Choosing operators to bound an observable: 5 electrons in 6 orbitals of the radical cation of cyclic ozone with its O1–O3 bond stretched to 2.00 Å

O₃⁺, the radical cation of cyclic ozone (SMILES O1OO1, with its heavy atoms numbered from the left), with its O1–O3 bond stretched from 1.44 to 2.00 Å. It lies in the yz plane. Bond lengths in Å: O1–O2, O2–O3 1.12. We keep 5 electrons in 6 localized ROHF/6-31G orbitals of the doublet, and freeze the other 18. Filled in the mean field: 1 = πx(O2–O3), 2 = π(O1–O3). Half filled: 3 = px(O1) − px(O2) + px(O3). Empty: 4 = σ*(O1–O2–O3), 5 = outer πx(O2–O3), 6 = outer π(O1–O3). Outer orbitals lie beyond the valence shells.

Let a_p and b_p remove an up and a down electron from orbital p, and E_pq = a_p†a_q + b_p†b_q. Then H = Σ h_pq E_pq + ½ Σ (pq|rs) (E_pq E_rs − δ_qr E_ps) is defined by these rounded integrals, with h_pq = h_qp and (pq|rs) = (qp|rs) = (rs|pq). Any others are set to zero. That can drop small repulsion integrals, apart from their mean field, which we add to h. With that and the rounding, this H is only a model of the active space. Energies are in millihartree.
h11 = −3239, h22 = −2890, h33 = −2689, h44 = −2357, h55 = −1504, h66 = −1412, h13 = −85, h15 = 368, h24 = −270, h26 = 370, h35 = 122, h46 = 164
(11|11) = 698, (11|22) = 482, (11|33) = 517, (11|44) = 519, (11|55) = 558, (11|66) = 499, (22|22) = 550, (22|33) = 453, (22|44) = 528, (22|55) = 402, (22|66) = 444, (33|33) = 627, (33|44) = 588, (33|55) = 430, (33|66) = 384, (44|44) = 662, (44|55) = 428, (44|66) = 428, (55|55) = 493, (55|66) = 432, (66|66) = 471
(12|12) = 21, (13|13) = 142, (14|14) = 19, (15|15) = 102, (16|16) = 12, (23|23) = 11, (24|24) = 165, (25|25) = 8, (26|26) = 74, (34|34) = 24, (35|35) = 49, (36|36) = 4, (45|45) = 9, (46|46) = 49, (56|56) = 21
(11|13) = 113, (11|15) = −151, (11|24) = 142, (11|26) = −102, (11|35) = −58, (11|46) = −76, (22|13) = 31, (22|15) = −84, (22|26) = −107, (22|35) = −30, (22|46) = −25, (33|13) = −82, (33|15) = −88, (33|26) = −66, (33|35) = 33, (33|46) = −7, (44|13) = −49, (44|15) = −100, (44|26) = −100, (44|35) = 16, (44|46) = −16, (55|13) = 78, (55|15) = −88, (55|24) = 104, (55|26) = −65, (55|35) = −37, (55|46) = −52, (66|13) = 78, (66|15) = −86, (66|24) = 100, (66|26) = −75, (66|35) = −41, (66|46) = −54
(12|14) = 15, (12|16) = −6, (12|23) = 9, (12|25) = −6, (12|34) = 11, (12|36) = −4, (12|45) = −8, (12|56) = 16, (13|15) = −51, (13|24) = 84, (13|26) = −32, (13|35) = −66, (13|46) = −44, (14|16) = −5, (14|23) = 9, (14|25) = −6, (14|36) = −4, (14|45) = −11, (14|56) = 10, (15|24) = −54, (15|26) = 58, (15|35) = 38, (15|46) = 41, (16|23) = −3, (16|25) = 8, (16|34) = −3, (16|36) = 5, (16|45) = 5, (23|25) = −4, (23|36) = −4, (23|45) = −4, (23|56) = 8, (24|26) = −23, (24|35) = −34, (24|46) = −74, (25|34) = −3, (25|36) = 4, (25|45) = 6, (26|35) = 28, (26|46) = 32, (34|56) = 7, (35|46) = 27, (36|45) = 4, (36|56) = −2, (45|56) = −4

E₀ is the lowest energy of this finite-basis H for 5 electrons with total spin 1/2. ⟨H⟩ is linear in the moments γ_pq = ⟨E_pq⟩ and Γ(pq|rs) = ⟨E_pq E_rs⟩ − δ_qr γ_ps, the spin-free one- and two-electron reduced density matrices (RDMs). As H is real, we can take the state to be real, with γ_pq = γ_qp and Γ(pq|rs) = Γ(rs|pq) = Γ(qp|sr). Minimizing ⟨H⟩ over all values of the moments that meet a chosen set of necessary conditions is a semidefinite program, and gives a lower bound (the variational 2-RDM method, or bootstrap).

Our operators are the excitations E_pq, the triplet excitations M_pq = √6 b_p†a_q, the singlet pairs S_pq = b_q a_p + b_p a_q, the triplet pairs T_pq = √6 a_q a_p, the hole pairs S† and T†, and c_p = √2 a_p and c†. The square roots only clear fractions. Averaging a state over all directions of its spin leaves γ and Γ unchanged, so we always do so, for trial states too. Then γ and Γ determine the averages of our operators' products. Normal ordering gives
⟨E_pq†E_rs⟩ = δ_pr γ_qs + Γ(qp|rs)
⟨M_pq†M_rs⟩ = 3δ_pr γ_qs − Γ(qp|rs) − 2Γ(qs|rp)
⟨S_pq†S_rs⟩ = Γ(pr|qs) + Γ(ps|qr)
⟨T_pq†T_rs⟩ = Γ(pr|qs) − Γ(ps|qr)
For holes, add 2δ_pq w_rs + 2δ_rs w_pq − δ_ps w_rq − δ_rq w_ps to each Γ(pq|rs), where w = δ − γ.

The N-representability conditions that we impose are:
- Sum rules, two for the number of electrons and one for the total spin: Σ γ_pp = 5, Σ_r Γ(pq|rr) = 4γ_pq and Σ Γ(pq|qp) = −4.
- Box bounds: 0 ≤ γ_pp ≤ 2, 0 ≤ Γ(pp|qq) ≤ 4, and any other γ is within ±1 and Γ within ±2.
- ⟨A†A⟩ ≥ 0 for each single operator A above.
- The square O†O has ⟨O†O⟩ ≥ 0 for every real combination O of the operators in a chosen basis, so that their moment matrix ⟨A†B⟩ is positive semidefinite. It has a block for each type of operator, and the constant 1 counts as type E. Complete blocks give the P (S, T), Q (S†, T†) and G (E, M) conditions.

This H is small enough to diagonalize, so we do that first. To make a trial state, we take the main kets of the exact lowest state, and optimize and round their amplitudes. This trial state, which we don't normalize, gives an upper bound. In its kets, pq creates the singlet pair a_p†b_q† + a_q†b_p†, pp creates a_p†b_p†, and a lone p creates a_p†.
ψ = 200|11 22 3⟩ − 19|11 44 3⟩ + 9|24 33 1⟩ + 7|22 33 1⟩ − 7|22 55 3⟩ − 5|22 35 1⟩ − 4|11 66 3⟩ − 4|22 33 5⟩ + 3|13 22 5⟩ + 3|15 24 3⟩ − 3|15 26 3⟩ + 3|22 55 1⟩ − 3|26 33 1⟩ + 2|11 24 5⟩ − 2|11 26 3⟩ − 2|11 26 5⟩ − 2|12 33 4⟩ − 2|22 44 3⟩ + |11 46 3⟩ − |12 45 3⟩ + |33 44 1⟩ + |35 44 1⟩
Its energy is U ≈ −10070.764, and its correlation energy, counted from its first ket, is 45. The orbitals hold 1.99, 1.97, 1.01, 0.02, 0.01 and 0.00 electrons. By the gap we mean U minus the lower bound, and by a gain or loss a rise or fall of the lower bound. We also solve with complete blocks beforehand, and use that bound and E₀ to judge our progress and decide when to stop.

We want to bound X = −0.25Γ(22|44) − 0.5Γ(24|42) in the lowest state with this number and spin. It is the correlation of the spins in orbitals 2 and 4, ⟨s_2·s_4⟩, and is −0.005 in ψ. That lowest state has ⟨H⟩ ≤ U, so we add that to the conditions, and find the least and the greatest X that they allow. We start from the 100 operators that come nearest to annihilating ψ, add 8 by a greedy search for the energy's bound, and drop 27 that add little to it. That gives this basis:
Block E: all but the constant, E11, E22, E32, E33, E41, E43, E52, E53, E54 and E63
Block M: all but M31, M32, M42, M43, M51, M53, M61, M62 and M63
Block S: S14, S15, S25, S26, S33, S34, S35, S36, S44, S55, S66
Block S†: S11†, S12†, S13†, S14†, S15†, S16†, S22†, S23†, S24†, S33†
Block T: T15, T16, T25, T34, T35, T36, T46

We first find the interval that complete blocks allow, so that we can stop if ours gets nearly as narrow. At each step we look for single operators or groups of up to three that would rule out the solution at either end, and shortlist them by cheap estimates that use ψ. We try each candidate by solving for both ends again, and keep the one that narrows the interval most per operator. Those that we show or work through are picked afterwards: the winner, the best for each end and for the energy, and a sample that favours the better ones. We give each with the lowest eigenvalue that its block would have at each end's solution, and with what it would gain for the energy's own lower bound. The ends are rounded outwards, and their rises and falls follow from the rounded ends. Choices are made before rounding, and ties or very near ties are broken arbitrarily. Gains, losses and computed bounds follow from the rounded gaps, so a very small gain or loss shows as zero. Moments, matrix entries, weights and other diagnostics are each rounded from unrounded values, so they can disagree in the last digits, or show as zero when small. Numbers are computed in floating point unless they are called proved. Proved bounds are also rounded outwards, and the proof rounds U up. By the minimizer we mean the optimal moments, taken near their analytic centre if they aren't unique.

Step 1. Now −0.218 ≤ X ≤ 0.048, and the gap is 72.8. We try 23 candidates, and show 7.
The solution with the least X has Γ(24|24) = −1.05 (−0.19 in ψ; coefficient 165 in ⟨H⟩, counting every term with this moment) and Γ(14|23) = −1.36 (0.03 in ψ; coefficient 18 in ⟨H⟩). For A = M24, B = M13 and C = M42,
⟨A†A⟩ = 3γ44 − 2Γ(22|44) − Γ(24|42) = 0.00
⟨A†B⟩ = −2Γ(12|43) − Γ(13|42) = 0.00, ⟨B†B⟩ = 3γ33 − 2Γ(11|33) − Γ(13|31) = 0.08
⟨A†C⟩ = −3Γ(24|24) = 3.14, ⟨B†C⟩ = −Γ(13|24) − 2Γ(14|23) = 2.86, ⟨C†C⟩ = 3γ22 − 2Γ(22|44) − Γ(24|42) = 4.22
So O = A + 0.9B − 0.8C has ⟨O†O⟩ = −6.4, against 2.9 in ψ.
add | eigenvalue at the least X | at the greatest | rise of the least X | fall of the greatest | gain for the energy
E32 | −1.0 | −1.1 | 0.028 | 0.011 | 7.6
E43 | −1.1 | −0.79 | 0.013 | 0.004 | 4.1
E53 | −0.067 | −0.054 | 0.009 | 0.005 | 6.9
M42 | −3.4 | −1.9 | 0.133 | 0.011 | 21.4
M62 | −0.12 | −0.14 | 0.007 | 0.004 | 3.4
S44† | −1.1 | −0.032 | 0.099 | 0.001 | 10.0
T12 | −0.017 | −0.23 | 0.000 | 0.003 | 0.4
We keep M42, which moves an electron from π(O1–O3) to σ*(O1–O2–O3) and flips its spin.

Step 2. Now −0.0843 ≤ X ≤ 0.0369, and the gap is 51.4. We try 25 candidates, and show 6.
The solution with the least X has Γ(15|35) = −0.17 (−0.01 in ψ; coefficient 76 in ⟨H⟩), Γ(15|15) = −0.29 (−0.07 in ψ; coefficient 102 in ⟨H⟩), Γ(11|11) = 1.88, Γ(11|13) = −0.07, Γ(11|33) = 1.94, Γ(13|31) = −0.91 and Γ(55|55) = 0.01. For O = S55 + 0.3 S13 + 0.2 S11,
⟨O†O⟩ = 2Γ(55|55) + 0.09[Γ(11|33) + Γ(13|31)] + 0.08Γ(11|11) + 1.2Γ(15|35) + 0.8Γ(15|15) + 0.24Γ(11|13) = 0.02 + 0.09 + 0.15 − 0.20 − 0.23 − 0.02 = −0.19, against 0.17 in ψ.
add | at the least | at the greatest | rise | fall | energy
E41 | −0.16 | −0.60 | 0.0025 | 0.0030 | 1.9
E53 | −0.066 | −0.079 | 0.0110 | 0.0068 | 11.6
M43 | −0.29 | −1.0 | 0.0032 | 0.0032 | 3.5
M51 | −0.18 | −0.21 | 0.0076 | 0.0045 | 6.4
S11, S13 | −0.22 | −0.22 | 0.0108 | 0.0058 | 9.6
T13†, T15†, T46† | −0.10 | −0.29 | 0.0012 | 0.0007 | 0.0
We keep E53.

Step 3. Now −0.0733 ≤ X ≤ 0.0301, and the gap is 39.8. We try 24 candidates, and show 9.
The solution with the greatest X has Γ(16|34) = −0.38 (0.00 in ψ; coefficient −6 in ⟨H⟩), γ33 = 1.06, γ66 = 0.02, Γ(16|61) = −0.01 and Γ(34|43) = −0.03. For O = E16 + 0.3 E43,
⟨O†O⟩ = [γ66 + Γ(16|61)] + 0.09[γ33 + Γ(34|43)] + 0.6Γ(16|34) = 0.010 + 0.093 − 0.228 = −0.125, against 0.090 in ψ.
add | at the least | at the greatest | rise | fall | energy
E41 | −0.14 | −0.54 | 0.0024 | 0.0031 | 2.3
E43 | −0.044 | −0.15 | 0.0018 | 0.0017 | 0.9
M32 | −0.19 | −0.16 | 0.0075 | 0.0010 | 1.1
M51 | −0.091 | −0.12 | 0.0041 | 0.0031 | 3.7
M62 | −0.14 | −0.18 | 0.0053 | 0.0036 | 3.8
S22 | −0.087 | −0.12 | 0.0044 | 0.0019 | 4.3
S55† | −0.051 | −0.071 | 0.0050 | 0.0024 | 3.8
S66† | −0.064 | −0.050 | 0.0027 | 0.0003 | 1.1
T12†, T14† | 0.013 | −0.066 | 0.0000 | 0.0006 | 0.0
We keep M62, which moves an electron from π(O1–O3) to outer π(O1–O3) and flips its spin.

Step 4. Now −0.0680 ≤ X ≤ 0.0265, and the gap is 36.0. We try 24 candidates, and show 7.
The solution with the least X has Γ(13|24) = −0.378 (−0.10 in ψ; coefficient 168 in ⟨H⟩), Γ(11|44) = 0.172 (0.04 in ψ), γ22 = 1.89, γ44 = 0.114, Γ(14|23) = −0.01, Γ(14|41) = −0.09, Γ(22|33) = 1.95 and Γ(23|32) = −1.02. For O = M14 − 0.3 M32,
⟨O†O⟩ = [3γ44 − 2Γ(11|44) − Γ(14|41)] + 0.09[3γ22 − 2Γ(22|33) − Γ(23|32)] + 0.6[2Γ(13|24) + Γ(14|23)] = 0.088 + 0.251 − 0.460 = −0.121, against 0.18 in ψ.
add | at the least | at the greatest | rise | fall | energy
M31 | −0.064 | −0.10 | 0.0014 | 0.0009 | 1.0
M32 | −0.18 | −0.25 | 0.0065 | 0.0014 | 1.3
M43 | −0.28 | −0.92 | 0.0024 | 0.0027 | 2.3
S11 | −0.056 | −0.079 | 0.0028 | 0.0021 | 2.5
S55† | −0.049 | −0.063 | 0.0047 | 0.0021 | 3.5
T13 | −0.18 | −0.62 | 0.0030 | 0.0034 | 2.7
T12†, T23† | 0.052 | −0.0040 | 0.0000 | 0.0000 | 0.0
We keep M32.

Step 5. Now −0.0615 ≤ X ≤ 0.0251, and the gap is 34.7. We try 22 candidates, and show 8.
The solution with the least X has Γ(13|51) = −0.06 (0.00 in ψ; coefficient −102 in ⟨H⟩) and Γ(11|13) = −0.16 (−0.03 in ψ; coefficient 226 in ⟨H⟩). For A = M35, B = M11, C = M26 and D = M31,
⟨A†A⟩ = 3γ55 − 2Γ(33|55) − Γ(35|53) = 0.045
⟨A†B⟩ = −Γ(11|35) − 2Γ(13|51) = 0.024, ⟨B†B⟩ = 3γ11 − 3Γ(11|11) = 0.154
⟨A†C⟩ = −2Γ(23|56) − Γ(26|53) = 0.001, ⟨B†C⟩ = −Γ(11|26) − 2Γ(12|61) = 0.006, ⟨C†C⟩ = 3γ66 − 2Γ(22|66) − Γ(26|62) = 0.038
⟨A†D⟩ = 3γ15 − Γ(13|35) − 2Γ(15|33) = −0.210, ⟨B†D⟩ = −3Γ(11|13) = 0.47, ⟨C†D⟩ = −Γ(13|26) − 2Γ(16|23) = −0.19, ⟨D†D⟩ = 3γ11 − 2Γ(11|33) − Γ(13|31) = 2.79
So O = A − 0.8B + 0.8C + 0.3D has ⟨O†O⟩ = −0.068, against 0.21 in ψ.
add | at the least | at the greatest | rise | fall | energy
E43 | −0.058 | −0.17 | 0.0026 | 0.0022 | 1.2
M31 | −0.064 | −0.076 | 0.0017 | 0.0009 | 0.7
M43 | −0.42 | −0.95 | 0.0028 | 0.0030 | 2.5
M61 | −0.15 | −0.37 | 0.0023 | 0.0017 | 1.6
S13, S46 | −0.24 | −0.45 | 0.0039 | 0.0032 | 3.5
S46† | −0.088 | −0.22 | 0.0023 | 0.0026 | 2.1
S55† | −0.048 | −0.065 | 0.0043 | 0.0022 | 3.3
T13 | −0.27 | −0.65 | 0.0050 | 0.0037 | 3.8
We keep T13.

Step 6. Now −0.0565 ≤ X ≤ 0.0214, and the gap is 30.9. We try 26 candidates, and show 8.
The solution with the least X has Γ(26|26) = −0.12 (−0.04 in ψ; coefficient 74 in ⟨H⟩) and Γ(25|36) = −0.08 (0.01 in ψ; coefficient 8 in ⟨H⟩). For A = M26, B = M62 and C = M53,
⟨A†A⟩ = 3γ66 − 2Γ(22|66) − Γ(26|62) = 0.0308
⟨A†B⟩ = −3Γ(26|26) = 0.374, ⟨B†B⟩ = 3γ22 − 2Γ(22|66) − Γ(26|62) = 5.69
⟨A†C⟩ = −2Γ(25|36) − Γ(26|35) = 0.193, ⟨B†C⟩ = −2Γ(23|56) − Γ(26|53) = 0.00, ⟨C†C⟩ = 3γ33 − 2Γ(33|55) − Γ(35|53) = 3.04
So O = A − 0.07B − 0.06C has ⟨O†O⟩ = −0.0059, against 0.026 in ψ.
add | at the least | at the greatest | rise | fall | energy
E11 | −0.022 | −0.0086 | 0.0014 | 0.0006 | 0.6
E11, E22 | −0.056 | −0.055 | 0.0087 | 0.0043 | 7.4
E11, E33 | −0.071 | −0.15 | 0.0156 | 0.0116 | 9.4
M53 | −0.024 | −0.024 | 0.0005 | 0.0005 | 0.3
S13 | −0.049 | −0.14 | 0.0009 | 0.0012 | 1.0
S44† | −0.049 | −0.11 | 0.0020 | 0.0009 | 0.4
S55† | −0.048 | −0.069 | 0.0040 | 0.0020 | 2.9
T14 | −0.0044 | −0.032 | 0.0003 | 0.0011 | 0.5
We keep E11 and E33.

Step 7. Now −0.0409 ≤ X ≤ 0.0098, and the gap is 21.48. We try 21 candidates, and show 9.
The solution with the least X has Γ(15|15) = −0.188 (−0.07 in ψ; coefficient 102 in ⟨H⟩), γ11 = 1.94, γ33 = 1.03, γ55 = 0.020, Γ(11|55) = 0.010, Γ(13|35) = 0.11, Γ(15|33) = 0.03, Γ(15|51) = 0.010 and Γ(33|33) = 0.09. For O = M15 + 0.1 M33 − 0.1 M51,
⟨O†O⟩ = [3γ55 − 2Γ(11|55) − Γ(15|51)] + 0.01[3γ33 − 3Γ(33|33)] + 0.01[3γ11 − 2Γ(11|55) − Γ(15|51)] − 0.18[2Γ(13|35) + Γ(15|33)] + 0.6Γ(15|15) = 0.030 + 0.028 + 0.058 − 0.045 − 0.113 = −0.042, against 0.040 in ψ.
add | at the least | at the greatest | rise | fall | energy
1 | −0.0065 | −0.0054 | 0.0031 | 0.0010 | 2.97
E22 | −0.028 | −0.029 | 0.0031 | 0.0010 | 2.97
E32 | −0.014 | −0.034 | 0.0010 | 0.0002 | 0.32
M43 | −0.042 | −0.051 | 0.0004 | 0.0003 | 0.27
M51 | −0.053 | −0.055 | 0.0039 | 0.0018 | 3.48
S11 | −0.045 | −0.048 | 0.0011 | 0.0007 | 1.53
S34† | −0.017 | −0.037 | 0.0002 | 0.0002 | 0.02
S35† | −0.010 | −0.020 | 0.0003 | 0.0005 | 0.79
S44† | −0.038 | −0.062 | 0.0015 | 0.0007 | 1.57
We keep M51, which moves an electron from πx(O2–O3) to outer πx(O2–O3) and flips its spin.

Step 8. Now −0.0370 ≤ X ≤ 0.0080, and the gap is 18.00. We try 21 candidates, and show 8.
The solution with the least X has Γ(22|22) = 1.86 (1.96 in ψ) and Γ(11|11) = 1.91 (1.97 in ψ). For A = E11, B = E22, C = E55 and D = E44,
⟨A†A⟩ = γ11 + Γ(11|11) = 3.853
⟨A†B⟩ = Γ(11|22) = 3.8047, ⟨B†B⟩ = γ22 + Γ(22|22) = 3.792
⟨A†C⟩ = Γ(11|55) = 0.0030, ⟨B†C⟩ = Γ(22|55) = 0.0268, ⟨C†C⟩ = γ55 + Γ(55|55) = 0.028
⟨A†D⟩ = Γ(11|44) = 0.089, ⟨B†D⟩ = Γ(22|44) = 0.049, ⟨C†D⟩ = Γ(44|55) = 0.020, ⟨D†D⟩ = γ44 + Γ(44|44) = 0.100
So O = A − B + C − 0.5D has ⟨O†O⟩ = −0.019, against 0.017 in ψ.
add | at the least | at the greatest | rise | fall | energy
1 | −0.0063 | −0.0055 | 0.0037 | 0.0011 | 3.21
E22 | −0.028 | −0.029 | 0.0037 | 0.0011 | 3.21
M31 | −0.021 | −0.034 | 0.0005 | 0.0004 | 0.65
S11, S22 | −0.059 | −0.057 | 0.0020 | 0.0006 | 1.85
S35† | −0.010 | −0.017 | 0.0004 | 0.0004 | 0.67
S44† | −0.038 | −0.059 | 0.0016 | 0.0007 | 1.53
S44†, S55†, S66† | −0.064 | −0.083 | 0.0033 | 0.0012 | 2.93
T13†, T15†, T46† | −0.023 | −0.018 | 0.0014 | 0.0002 | 0.34
We keep the constant.

Step 9. Now −0.0333 ≤ X ≤ 0.0069, and the gap is 14.79. We try 21 candidates, and show 7.
The solution with the least X has Γ(26|26) = −0.10 (−0.04 in ψ; coefficient 74 in ⟨H⟩), Γ(46|46) = −0.002 (0.004 in ψ; coefficient 49 in ⟨H⟩), Γ(22|22) = 1.88, Γ(24|24) = −0.19, Γ(44|44) = 0.023 and Γ(66|66) = 0.001. For O = S66 + 0.7 S44 + 0.1 S22,
⟨O†O⟩ = 2Γ(66|66) + 0.98Γ(44|44) + 0.02Γ(22|22) + 2.8Γ(46|46) + 0.4Γ(26|26) + 0.28Γ(24|24) = 0.002 + 0.023 + 0.038 − 0.006 − 0.040 − 0.053 = −0.036, against 0.0012 in ψ.
add | at the least | at the greatest | rise | fall | energy
E41 | −0.032 | −0.032 | 0.0011 | 0.0005 | 1.07
E63 | −0.050 | −0.038 | 0.0013 | 0.0004 | 1.07
M61 | −0.033 | −0.015 | 0.0010 | 0.0003 | 0.86
S11 | −0.013 | −0.020 | 0.0003 | 0.0002 | 0.26
S22 | −0.035 | −0.043 | 0.0017 | 0.0005 | 1.59
S34† | −0.016 | −0.024 | 0.0008 | 0.0001 | 0.12
S66† | −0.011 | −0.011 | 0.0001 | 0.0002 | 0.11
We keep S22, which takes a singlet pair from π(O1–O3).

Step 10. Now −0.0316 ≤ X ≤ 0.0064, and the gap is 13.20. We try 23 candidates, and show 7.
The solution with the least X has γ33 = 1.027 (1.006 in ψ) and γ35 = −0.023 (−0.006 in ψ; coefficient 244 in ⟨H⟩). For A = T13†, B = T15† and C = T46†,
⟨A†A⟩ = 6 − 3γ11 − 3γ33 + Γ(11|33) − Γ(13|31) = 0
⟨A†B⟩ = −3γ35 + Γ(11|35) − Γ(13|51) = 0.036, ⟨B†B⟩ = 6 − 3γ11 − 3γ55 + Γ(11|55) − Γ(15|51) = 0.09
⟨A†C⟩ = Γ(14|36) − Γ(16|34) = 0.19, ⟨B†C⟩ = Γ(14|56) − Γ(16|54) = 0.00, ⟨C†C⟩ = 6 − 3γ44 − 3γ66 + Γ(44|66) − Γ(46|64) = 5.81
So O = A − 0.3B − 0.03C has ⟨O†O⟩ = −0.020, against 0.010 in ψ.
add | at the least | at the greatest | rise | fall | energy
E32 | −0.015 | −0.015 | 0.0010 | 0.0001 | 0.36
E41 | −0.024 | −0.031 | 0.0009 | 0.0004 | 0.81
E63 | −0.036 | −0.038 | 0.0010 | 0.0003 | 0.69
M31 | −0.013 | −0.024 | 0.0006 | 0.0004 | 0.66
M53 | −0.0072 | −0.0034 | 0.0004 | 0.0001 | 0.18
S11 | −0.015 | −0.022 | 0.0004 | 0.0002 | 0.46
T13†, T15†, T46† | −0.018 | −0.014 | 0.0010 | 0.0001 | 0.04
We keep E41, which moves an electron from πx(O2–O3) to σ*(O1–O2–O3).

Step 11. Now −0.0307 ≤ X ≤ 0.0060, and the gap is 12.39. We try 24 candidates, and show 7.
The solution with the least X has γ11 = 1.955 (1.985 in ψ) and Γ(11|13) = −0.11 (−0.03 in ψ; coefficient 226 in ⟨H⟩). For A = M35, B = M11, C = M31 and D = M62,
⟨A†A⟩ = 3γ55 − 2Γ(33|55) − Γ(35|53) = 0.0178
⟨A†B⟩ = −Γ(11|35) − 2Γ(13|51) = 0.0168, ⟨B†B⟩ = 3γ11 − 3Γ(11|11) = 0.074
⟨A†C⟩ = 3γ15 − Γ(13|35) − 2Γ(15|33) = −0.090, ⟨B†C⟩ = −3Γ(11|13) = 0.334, ⟨C†C⟩ = 3γ11 − 2Γ(11|33) − Γ(13|31) = 2.88
⟨A†D⟩ = −2Γ(25|36) − Γ(26|35) = 0.13, ⟨B†D⟩ = −Γ(11|26) − 2Γ(12|61) = 0.00, ⟨C†D⟩ = −2Γ(12|63) − Γ(13|62) = 0.00, ⟨D†D⟩ = 3γ22 − 2Γ(22|66) − Γ(26|62) = 5.80
So O = A − 0.7B + 0.1C − 0.02D has ⟨O†O⟩ = −0.0083, against 0.028 in ψ.
add | at the least | at the greatest | rise | fall | energy
E32 | −0.012 | −0.013 | 0.0010 | 0.0001 | 0.35
M31 | −0.018 | −0.024 | 0.0008 | 0.0005 | 0.52
M53 | −0.010 | −0.0040 | 0.0005 | 0.0001 | 0.18
M61 | −0.013 | −0.011 | 0.0005 | 0.0002 | 0.38
S11 | −0.013 | −0.023 | 0.0005 | 0.0002 | 0.46
S34† | −0.013 | −0.023 | 0.0008 | 0.0001 | 0.08
S35†, S44†, S66† | −0.030 | −0.047 | 0.0013 | 0.0007 | 0.75
We keep M31.

Step 12. Now −0.0299 ≤ X ≤ 0.0055, and the gap is 11.87. We try 24 candidates, and show 8.
The solution with the least X has Γ(14|41) = −0.050 (−0.023 in ψ; coefficient 19 in ⟨H⟩) and Γ(14|23) = 0.12 (0.03 in ψ; coefficient 18 in ⟨H⟩). For A = E14, B = E34 and C = E32,
⟨A†A⟩ = γ44 + Γ(14|41) = 0.009
⟨A†B⟩ = Γ(14|43) = −0.006, ⟨B†B⟩ = γ44 + Γ(34|43) = 0.005
⟨A†C⟩ = Γ(14|23) = 0.12, ⟨B†C⟩ = γ24 + Γ(23|34) = 0.03, ⟨C†C⟩ = γ22 + Γ(23|32) = 0.93
So O = A + 0.6B − 0.1C has ⟨O†O⟩ = −0.015, against 0.0078 in ψ.
add | at the least | at the greatest | rise | fall | energy
E32 | −0.018 | −0.0079 | 0.0016 | 0.0001 | 0.47
E63 | −0.010 | −0.0048 | 0.0006 | 0.0001 | 0.32
M43 | −0.0068 | −0.039 | 0.0001 | 0.0001 | 0.13
S11 | −0.013 | −0.021 | 0.0005 | 0.0002 | 0.58
S24 | −0.00080 | −0.0054 | 0.0000 | 0.0001 | 0.10
S44† | −0.017 | −0.042 | 0.0004 | 0.0003 | 0.41
S55† | −0.0083 | −0.010 | 0.0003 | 0.0002 | 0.15
T12, T14, T56 | −0.0028 | −0.011 | 0.0001 | 0.0002 | 0.09
We keep E32.

Step 13. Now −0.0283 ≤ X ≤ 0.0054, and the gap is 11.40. We try 26 candidates, and show 8.
The solution with the least X has Γ(22|22) = 1.88 (1.96 in ψ). For A = S22† and B = S44†,
⟨A†A⟩ = 4 − 4γ22 + 2Γ(22|22) = 0.021
⟨A†B⟩ = 2Γ(24|24) = −0.38, ⟨B†B⟩ = 4 − 4γ44 + 2Γ(44|44) = 3.82
So O = A + 0.1B has ⟨O†O⟩ = −0.017, against 0.0023 in ψ.
add | at the least | at the greatest | rise | fall | energy
E43 | −0.0021 | −0.013 | 0.0001 | 0.0001 | 0.10
E63 | −0.010 | −0.0041 | 0.0006 | 0.0000 | 0.29
M61 | −0.011 | −0.011 | 0.0004 | 0.0001 | 0.36
S11 | −0.012 | −0.020 | 0.0004 | 0.0001 | 0.53
S13 | −0.036 | −0.046 | 0.0005 | 0.0001 | 0.31
S44† | −0.023 | −0.042 | 0.0007 | 0.0003 | 0.39
S34† | −0.014 | −0.013 | 0.0010 | 0.0000 | 0.17
S66† | −0.0018 | −0.0066 | 0.0000 | 0.0000 | 0.03
We keep S44†, which puts a singlet pair into σ*(O1–O2–O3).

Step 14. Now −0.0276 ≤ X ≤ 0.0051, and the gap is 11.01. We try 22 candidates, and show 7.
The solution with the least X has Γ(13|22) = −0.18 (−0.07 in ψ; coefficient 62 in ⟨H⟩) and Γ(11|22) = 3.83 (3.92 in ψ). For A = S12†, B = S23† and C = S34†,
⟨A†A⟩ = 2 − γ11 − γ22 + Γ(11|22) + Γ(12|21) = 0.024
⟨A†B⟩ = −γ13 + Γ(12|23) + Γ(13|22) = −0.010, ⟨B†B⟩ = 2 − γ22 − γ33 + Γ(22|33) + Γ(23|32) = 0.004
⟨A†C⟩ = Γ(13|24) + Γ(14|23) = −0.138, ⟨B†C⟩ = −γ24 + Γ(23|34) + Γ(24|33) = −0.043, ⟨C†C⟩ = 2 − γ33 − γ44 + Γ(33|44) + Γ(34|43) = 0.94
So O = A + B + 0.2C has ⟨O†O⟩ = −0.027, against 0.031 in ψ.
add | at the least | at the greatest | rise | fall | energy
M61 | −0.011 | −0.011 | 0.0005 | 0.0002 | 0.40
M63 | −0.018 | −0.019 | 0.0005 | 0.0002 | 0.28
S11 | −0.011 | −0.012 | 0.0004 | 0.0001 | 0.38
S24 | −0.0017 | −0.010 | 0.0001 | 0.0002 | 0.09
S34† | −0.015 | −0.014 | 0.0012 | 0.0001 | 0.14
S35†, S55†, S66† | −0.028 | −0.029 | 0.0014 | 0.0004 | 0.69
T24 | −0.0061 | −0.0042 | 0.0002 | 0.0001 | 0.11
We keep S34†.

Step 15. Now −0.0264 ≤ X ≤ 0.0050, and the gap is 10.87. We try 23 candidates, and show 9.
The solution with the least X has Γ(16|36) = −0.08 (0.00 in ψ; coefficient 10 in ⟨H⟩) and Γ(25|36) = −0.04 (0.01 in ψ; coefficient 8 in ⟨H⟩). For A = E16, B = E25 and C = E63,
⟨A†A⟩ = γ66 + Γ(16|61) = 0.0016
⟨A†B⟩ = Γ(16|52) = −0.0008, ⟨B†B⟩ = γ55 + Γ(25|52) = 0.003
⟨A†C⟩ = Γ(16|36) = −0.076, ⟨B†C⟩ = Γ(25|36) = −0.040, ⟨C†C⟩ = γ33 + Γ(36|63) = 1.02
So O = A + 0.5B + 0.1C has ⟨O†O⟩ = −0.0075, against 0.012 in ψ.
add | at the least | at the greatest | rise | fall | energy
E63 | −0.010 | −0.0047 | 0.0006 | 0.0001 | 0.30
M61 | −0.010 | −0.011 | 0.0003 | 0.0002 | 0.39
M63 | −0.020 | −0.020 | 0.0004 | 0.0002 | 0.27
S24 | −0.0026 | −0.010 | 0.0001 | 0.0002 | 0.10
S35† | −0.0073 | −0.010 | 0.0002 | 0.0001 | 0.09
S35†, S55†, S66† | −0.028 | −0.029 | 0.0014 | 0.0005 | 0.73
S55† | −0.0085 | −0.012 | 0.0003 | 0.0002 | 0.19
S55†, S66† | −0.018 | −0.020 | 0.0010 | 0.0003 | 0.45
S66† | −0.011 | −0.011 | 0.0006 | 0.0001 | 0.21
We keep E63.

Step 16. Now −0.0258 ≤ X ≤ 0.0049, and the gap is 10.57. We try 25 candidates, and show 8.
The solution with the least X has Γ(16|16) = −0.068 (0.00 in ψ; coefficient 12 in ⟨H⟩), Γ(26|26) = −0.078 (−0.04 in ψ; coefficient 74 in ⟨H⟩), Γ(11|11) = 1.93, Γ(12|12) = 0.00, Γ(22|22) = 1.90 and Γ(66|66) = 0.0033. For O = S66 + 0.04 S11 + 0.04 S22,
⟨O†O⟩ = 2Γ(66|66) + 0.0032Γ(11|11) + 0.0032Γ(22|22) + 0.16Γ(16|16) + 0.16Γ(26|26) + 0.0064Γ(12|12) = 0.0066 + 0.0062 + 0.0061 − 0.0109 − 0.0125 + 0.0000 = −0.0045, against 0.0079 in ψ.
add | at the least | at the greatest | rise | fall | energy
M53 | −0.0041 | −0.0033 | 0.0004 | 0.0001 | 0.17
S11 | −0.014 | −0.014 | 0.0006 | 0.0001 | 0.54
S24 | −0.0027 | −0.0088 | 0.0001 | 0.0002 | 0.14
S45 | −0.0053 | −0.00034 | 0.0002 | 0.0000 | 0.15
S25† | −0.0041 | −0.00051 | 0.0004 | 0.0000 | 0.06
S35†, S55† | −0.013 | −0.018 | 0.0005 | 0.0003 | 0.33
S55†, S66† | −0.016 | −0.019 | 0.0010 | 0.0003 | 0.44
S66† | −0.0079 | −0.0082 | 0.0006 | 0.0000 | 0.24
We keep S11, which takes a singlet pair from πx(O2–O3).

We have added 17 operators. We stop here to keep the program small. A greedy search for the energy's bound, in which we allow larger groups, would have added the constant, E11, E32, E33, E41, E52, E53, E63, M31, M32, M42, M51, M53, M62, S11, S22 and S44† instead.
basis | least X | greatest X | energy's gap
chosen for X | −0.026 | 0.005 | 10.03
chosen for the energy | −0.026 | 0.005 | 9.78
complete | −0.021 | 0.004 | 7.69

For a proof, we bound H + fX from below with our basis, where 1/|f| is about the multiplier of the energy condition at each end. The certificates, rounded to rational numbers and verified in exact arithmetic, prove that in every state with this number and spin:
⟨H⟩ + 760X ≥ −10089.9, so ⟨H⟩ ≤ −10070.7 gives X ≥ −0.026.
⟨H⟩ − 1900X ≥ −10079.8, so ⟨H⟩ ≤ −10070.7 gives X ≤ 0.005.
So we have proved −0.026 ≤ X ≤ 0.005 in the lowest state of this H with this number and spin. The exact state from our earlier diagonalization has X ≈ −0.005.